The vorticity at which a superconducting disc nucleates in a uniform field

The linearized Ginzburg–Landau operator H = (−i∇ − A)² + 4r² acts on the continuum disc r < 1, with ∂ψ/∂r = −½ψ at r = 1. The field is B = 4, so A_φ = 2r. Which angular factor e^(imφ) has the lowest level E, and what is E?

Bounds are rounded outwards (lower ones down, upper ones up). Gaps come from the printed numbers.

The enclosed flux is Φ = 2r² quanta, and sector m has the potential (m − Φ)²/r² + 4r². Since 0 ≤ Φ ≤ 2, any m < 0 or m > 2 has a higher potential everywhere than the nearer of those two, and can't be lowest. Put x = r² and write the radial function as r^|m| f(x). For f > 0 obeying the boundary conditions, a sector's lowest level lies within the range of Hf/f (Barta). When its numerator and denominator are expanded in x^j(1 − x)^(n − j), with n the larger degree, Hf/f is a weighted mean of the ratios of their coefficients. Numerical solutions suggest separating the sectors at 4.8.

m = 0: Hf = −4x f″ − 4f′ + 8x f, with f′(1) = −(1/4)f(1).
  f = 25 − 27x + 19x² − 6x³ + x⁴, f′ = −27 + 38x − 18x² + 4x³,
  Hf/f = (108 − 104x + 88x³ − 48x⁴ + 8x⁵)/(25 − 27x + 19x² − 6x³ + x⁴).
The ratios are 108/25 ≈ 4.32, 436/98 ≈ 4.45, 664/161 ≈ 4.12, 544/139 ≈ 3.91, 252/63 ≈ 4.00, 52/12 ≈ 4.33, all below 4.8.

m = 1: Hf = −4x f″ − 8f′ − (4 − 8x)f, with f′(1) = −(3/4)f(1).
  f = 32 − 36x + 22x² − 7x³ + x⁴, f′ = −36 + 44x − 21x² + 4x³,
  Hf/f = (160 − 128x − 40x² + 124x³ − 60x⁴ + 8x⁵)/(32 − 36x + 22x² − 7x³ + x⁴).
The ratios are 160/32 ≈ 5.00, 672/124 ≈ 5.42, 1048/198 ≈ 5.29, 836/163 ≈ 5.13, 356/69 ≈ 5.16, 64/12 ≈ 5.33, all above 4.8.

m = 2: Hf = −4x f″ − 12f′ − (8 − 8x)f, with f′(1) = −(5/4)f(1).
  f = 14 − 15x + 5x², f′ = −15 + 10x,
  Hf/f = (68 + 72x − 160x² + 40x³)/(14 − 15x + 5x²).
The ratios are 68/14 ≈ 4.86, 276/27 ≈ 10.22, 188/17 ≈ 11.06, 20/4 ≈ 5.00, all above 4.8.

So the ground state has m = 0. Polynomials fitted to flatten Hf/f about the numerical energies, checked exactly, for it and for m = 1, which lies about 0.995 higher:
degree | E ≥ | E ≤ | m = 1 level ≥ | ≤ | E's gap/splitting | seconds
3 | 4.02 | 4.39 | 4.98 | 5.43 | 0.37 | 0.008
4 | 4.218 | 4.250 | 5.207 | 5.254 | 0.032 | 0.01
6 | 4.23610 | 4.23629 | 5.23127 | 5.23152 | 1.9e-4 | 0.02
8 | 4.23619968 | 4.23620021 | 5.23139516 | 5.23139584 | 5.3e-7 | 0.02

The candidate sectors' lowest levels are about 4.236 (m = 0), 5.231 (m = 1) and 8.112 (m = 2).

The lowest sector as B is scaled:
factor | m | lower | upper
0.3 | 0 | 2.7955 | 2.7956
0.55 | 0 | 3.1445 | 3.1446
0.85 | 0 | 3.8116 | 3.8117
1 | 0 | 4.2361 | 4.2363
1.1 | 0 | 4.5489 | 4.5490